Free energy of the hard-core lattice gas on the stacked trellis lattice

The infinite stacked trellis lattice has sites A and B in each cell (x,y,z). The bonds are A–A(1,0,0), A–A(0,0,1), A–B, A–B(−1,0,0), A–B(0,−1,0), B–B(1,0,0), B–B(0,0,1) and their translates, where a bare letter means cell 0. Each site holds n = 0 or 1 particles. The Boltzmann weight has a factor (1 − nᵢnⱼ) for each bond and (2/3)^nᵢ for each site. Z sums these weights on a box of N sites with free boundaries. Bound p = lim (ln Z)/N, which is −βf per site.

Bounds are rounded outwards (lower ones down, upper ones up), and the gaps between them come from the printed numbers.

Label sublattices by x + z mod 3, and give the states 0, 1 independent probabilities (1, 0) on A₀, A₂, B₀ and B₁; (3/5, 2/5) on A₁ and B₂, which breaks no exclusion. By Gibbs–Bogoliubov, p is at least any state's entropy plus its mean log weight, here 0.2243 + (2/15) ln(2/3), so p ≥ 0.1702.

Order the sites by z, then y, then x, then letter, and write the weight as a product of one factor W per site, which depends on that site and on a few earlier ones, its shield. Summing over the last site turns its W into a number R(shield), and so on backwards, so each site multiplies Z by between min R and max R. Moving a positive factor from some sites in one W to their translates in another leaves p unchanged, and can make R more even. Each site is numbered 0, and its shield 1, 2, … is the first k of its list, but always includes those before the semicolon, with which it interacts.
A: B(−1,0,0), A(−1,0,0), B(0,−1,0), A(0,0,−1); B(1,−1,0), A(1,0,−1), B(0,0,−1), B(1,0,−1), B(2,−1,0), A(2,0,−1), A(0,1,−1), B(2,0,−1), A(1,1,−1), B(−2,0,0)
B: A, B(−1,0,0), B(0,0,−1); B(1,0,−1), B(1,−1,0), A(1,0,−1), A(0,1,−1), B(2,−1,0), A(2,0,−1), A(1,1,−1), B(2,0,−1), B(0,1,−1), B(−1,1,−1), A(−1,1,−1)
States that break an exclusion within the shield cannot occur, and are left out.

With nothing moved, only the sites that interact with site 0 matter.
A: With the exclusion already obeyed on 1–2, W = (1 − n₀n₁)(1 − n₀n₂)(1 − n₀n₃)(1 − n₀n₄) · (2/3)^n₀, so R(0000) = 1 + 2/3 = 5/3, and otherwise R = 1.
B: With the exclusion already obeyed on 1–2, W = (1 − n₀n₁)(1 − n₀n₂)(1 − n₀n₃) · (2/3)^n₀, so R(000) = 1 + 2/3 = 5/3, and otherwise R = 1.
Hence 1 × 1 ≤ e^(2p) ≤ 5/3 × 5/3, and 0.000 ≤ p ≤ 0.511.

At k = 3, move factors from 2 of A to 0 of A; 1 of B to 0 of A; 2 of B to 0 of B and 3 of B to 0 of B.
A: With the exclusion already obeyed on 1–2, W = (1 − n₀n₁)(1 − n₀n₂)(1 − n₀n₃)(1 − n₀n₄) · (2/3)^n₀ · (3/4)^(n₀ − n₂) · (4/5)^n₀, so R(0000) = 1 + 2/5 = 7/5, R(0100) = R(0101) = R(0110) = R(0111) = 4/3, and otherwise R = 1.
B: With the exclusion already obeyed on 1–2, W = (1 − n₀n₁)(1 − n₀n₂)(1 − n₀n₃) · (2/3)^n₀ · (5/4)^(−2n₀ + n₁ + n₂ + n₃), so R(000) = 1 + 32/75 = 107/75, R(001) = R(010) = R(100) = 5/4, R(011) = R(101) = 25/16.
Hence 1 × 5/4 ≤ e^(2p) ≤ 7/5 × 25/16, and 0.111 ≤ p ≤ 0.392.

Next, arbitrary moved factors are optimized for each side separately, the lower one by a local search. The upper bound is then the Markov entropy decomposition, which replaces the entropy per site by that of a site given its shield. Gaps are relative to Δ ≈ 0.267, the midpoint of the best bounds.
k | shield states | p ≥ | p ≤ | gap/Δ | time
3 | 18 | 0.246 | 0.308 | 23% | 0.06 s
4 | 21 | 0.246 | 0.308 | 23% | 0.06 s
5 | 36 | 0.246 | 0.295 | 18% | 0.06 s
6 | 51 | 0.246 | 0.294 | 18% | 0.08 s
8 | 117 | 0.255 | 0.274 | 7.1% | 0.09 s
10 | 270 | 0.258 | 0.273 | 5.6% | 0.1 s
12 | 633 | 0.261 | 0.272 | 4.1% | 0.2 s
14 | 1,355 | 0.2628 | 0.2707 | 3.0% | 0.8 s

The Bethe approximation, 0.2688, is not excluded by the bounds. At k = 10, the upper bound is 0.511 with nothing moved, 0.308 with one-site factors, 0.279 with pairs and 0.273 with triples, as with all factors.

The local distribution that attains the k = 14 upper bound has, uncertified, ⟨nᵢ⟩ = 0.153, against 0.133 in the product state. With the weight (2/3)^(nᵢ) changed to w^(nᵢ), the bounds on p are these.
w | product state ≥ | k = 10 ≥ | k = 10 ≤
1/3 | 0.095 | 0.1736 | 0.1789
1/2 | 0.135 | 0.2206 | 0.2304
3/5 | 0.156 | 0.244 | 0.257
2/3 | 0.170 | 0.258 | 0.273
3/4 | 0.186 | 0.274 | 0.292
4/5 | 0.195 | 0.283 | 0.303
7/8 | 0.209 | 0.296 | 0.318